Stretching zero-point energy of methylcyclopropane

Consider the 8 bonds to hydrogen of methylcyclopropane (SMILES CC1CC1), leaving out all other motion: 1 and 2 are C–H (1.103 Å, a = 1.95 Å⁻¹); 3 is C–H (1.103 Å, a = 1.94 Å⁻¹); 4 is C–H (1.097 Å, a = 1.95 Å⁻¹); 5 and 6 are C–H (1.095 Å, a = 1.94 Å⁻¹); 7 and 8 are C–H (1.094 Å, a = 1.94 Å⁻¹). With Δrᵢ a bond's extension and aᵢ its Morse parameter, let xᵢ = aᵢΔrᵢ ∈ ℝ, pᵢ = −i∂/∂xᵢ and yᵢ = 1 − exp(−xᵢ). Wilson's kinetic matrix and B3LYP/def2-SVP force constants, rounded and without couplings under 0.4%, give symmetric matrices g and f. In cm⁻¹, H = p·gp + y·fy, with

p·gp = 68.9(p₁² + p₂² + p₄²) + 68.2(p₃² + p₅² + p₆² + p₇² + p₈²) − 3.2(p₁p₂ + p₁p₃ + p₂p₃) − 4.3(p₅p₇ + p₆p₈),
y·fy = 34500(y₁² + y₂²) + 35000y₃² + 35700y₄² + 36700(y₅² + y₆²) + 36900(y₇² + y₈²) + 450y₁y₂ + 340(y₁y₃ + y₂y₃).

Bound its lowest eigenvalue E. All claims are about this model, not about experiment.

Bounds, including any figure marked "at least", are rounded outwards (lower ones down, upper ones up); within lower bounds, ε and d·η/2 are rounded up, and the bonds' energies down. The percentages below come from the printed numbers.

Uncoupled, each bond would be a Morse oscillator with energy √(gᵢᵢfᵢᵢ) − gᵢᵢ/4, in all 2·1524.543 + 1527.942 + 1551.128 + 2·1565.018 + 2·1569.323 = 12396.838. Since |2gᵢⱼpᵢpⱼ| ≤ ε(gᵢᵢpᵢ² + gⱼⱼpⱼ²) for ε = |gᵢⱼ|/√(gᵢᵢgⱼⱼ), and likewise for f, paying for the cross terms leaves the shares (0.952, 0.952, 0.952, 1, 0.968, 0.968, 0.968, 0.968) of the gᵢᵢ and (0.988, 0.988, 0.99, 1, 1, 1, 1, 1) of the fᵢᵢ. So E ≥ 2·1478.85 + 1483.66 + 1551.12 + 2·1540.04 + 2·1544.28 = 12161.12, and with one quantum in bond 1 the next level is at least 15020.45.

Completing a square with any vector field F(x) gives p·gp ≥ div F − F·g⁻¹F. Take F = N(y − η) for a matrix N with diagonal d, so that div F = Σdᵢ(1 − yᵢ), and put η = f⁻¹d/2. What remains is a quadratic form, and

E ≥ tr N − d·η/2 whenever f − Nᵀg⁻¹N ⪰ 0.

For N = diag(1513.9, 1513.9, 1515.8, 1568.3, 1556.8, 1556.8, 1561.1, 1561.1) that matrix has the pivots 1200, 931, 13.3, 2.40, 1130, 1130, 9.40, 9.40, and E ≥ 12347.7 − 132.36. The choice N = √(gf) makes the matrix vanish. Its trace is half the sum of the harmonic frequencies 3029.2, 3108.9, 3117.0, 3117.9, 3117.9, 3136.7, 3218.2, 3218.2, which before their rounding is at least 12532.011. It has d = (1541.44, 1541.44, 1544.68, 1568.35, 1581.87, 1581.87, 1586.18, 1586.18) and η = (0.0221, 0.0221, 0.0219, 0.0220, 0.0216, 0.0216, 0.0215, 0.0215), whose unrounded values give d·η/2 ≤ 136.333.

From above, take the product of exp(−bᵢ(1 − mᵢ)xᵢ + bᵢyᵢ), with b = (22.38, 22.38, 22.65, 22.76, 23.2, 23.2, 23.26, 23.26) and means ⟨y⟩ = m = (0.0221, 0.0221, 0.0219, 0.022, 0.0216, 0.0216, 0.0215, 0.0215). Its energy is 6130.48 (kinetic) + 6130.24 (variances) + 136.67 (m·fm). Ritz's method multiplies it by polynomials in y. Each distance below is to the best opposite bound, 12395.691993 or 12395.691995, relative to the anharmonic correction 136.333.

method | bound | distance | time
N diagonal | ≥ 12215.34 | 132% | 30 ms
N on bonds that meet (18 entries) | ≥ 12395.678 | 0.010% | 20 ms
N full (64 entries) | ≥ 12395.678 | 0.010% | 10 ms
degree 0 (1 function) | ≤ 12397.4 | 1.3% | 40 ms
degree 2 (45 functions) | ≤ 12395.718 | 0.019% | 50 ms
degree 4 (495 functions) | ≤ 12395.692034 | 3.0×10⁻⁵% | 70 ms
degree 6 (3003 functions) | ≤ 12395.691995 | 1.5×10⁻⁶% | 200 ms

Temple's inequality, with the variance 0.002484 at degree 6 and the next level's bound 15020.45, gives E ≥ 12395.691993. That beats the full N. So 12395.691993 ≤ E ≤ 12395.691995 for methylcyclopropane, and the uncoupled value is too high by at least 1.1.

Forcing some entries of N to zero, and maximizing its trace again, shows what the 5 kinds of pair with the largest |NᵢⱼNⱼᵢ| are worth; the loss is the fall in the lower bound. Couplings are relative to the geometric mean of the diagonal, and the correlation of the y's is the Ritz state's.

pairs | bonds | in g | in f | correlation | loss
(5,7) (6,8) | C–H, C–H | −0.032 | 0 | −0.016 | 98
(1,3) (2,3) | C–H, C–H | −0.023 | 0.005 | −0.014 | 40
(1,2) | C–H, C–H | −0.023 | 0.007 | −0.015 | 25
(7,8) | C–H, C–H | 0 | 0 | 0.000 | <0.3
(1,4) (2,4) | C–H, C–H | 0 | 0 | 0.000 | <0.3

For other masses, recalculate the full N, and the Ritz value at degree 6 with b and m adapted to the new g. A deuteron on bond 1 makes g₁₁ = 37.12 and 11993.136 ≤ E ≤ 11993.151. A deuteron on bond 3 makes g₃₃ = 36.75 and 11992.323 ≤ E ≤ 11992.338. A deuteron on bond 4 makes g₄₄ = 37.12 and 11986.437 ≤ E ≤ 11986.451. A deuteron on bond 5 makes g₅₅ = 36.75 and 11982.597 ≤ E ≤ 11982.612. A deuteron on bond 7 makes g₇₇ = 36.75 and 11981.452 ≤ E ≤ 11981.467. In this model deuterium therefore prefers bond 7 (C–H), by at least 1.1 cm⁻¹.

Gaps and ratios use the printed bounds unless stated. Intermediate decimals and uncertified values are each rounded from full precision. The final lower bound is from Temple's inequality.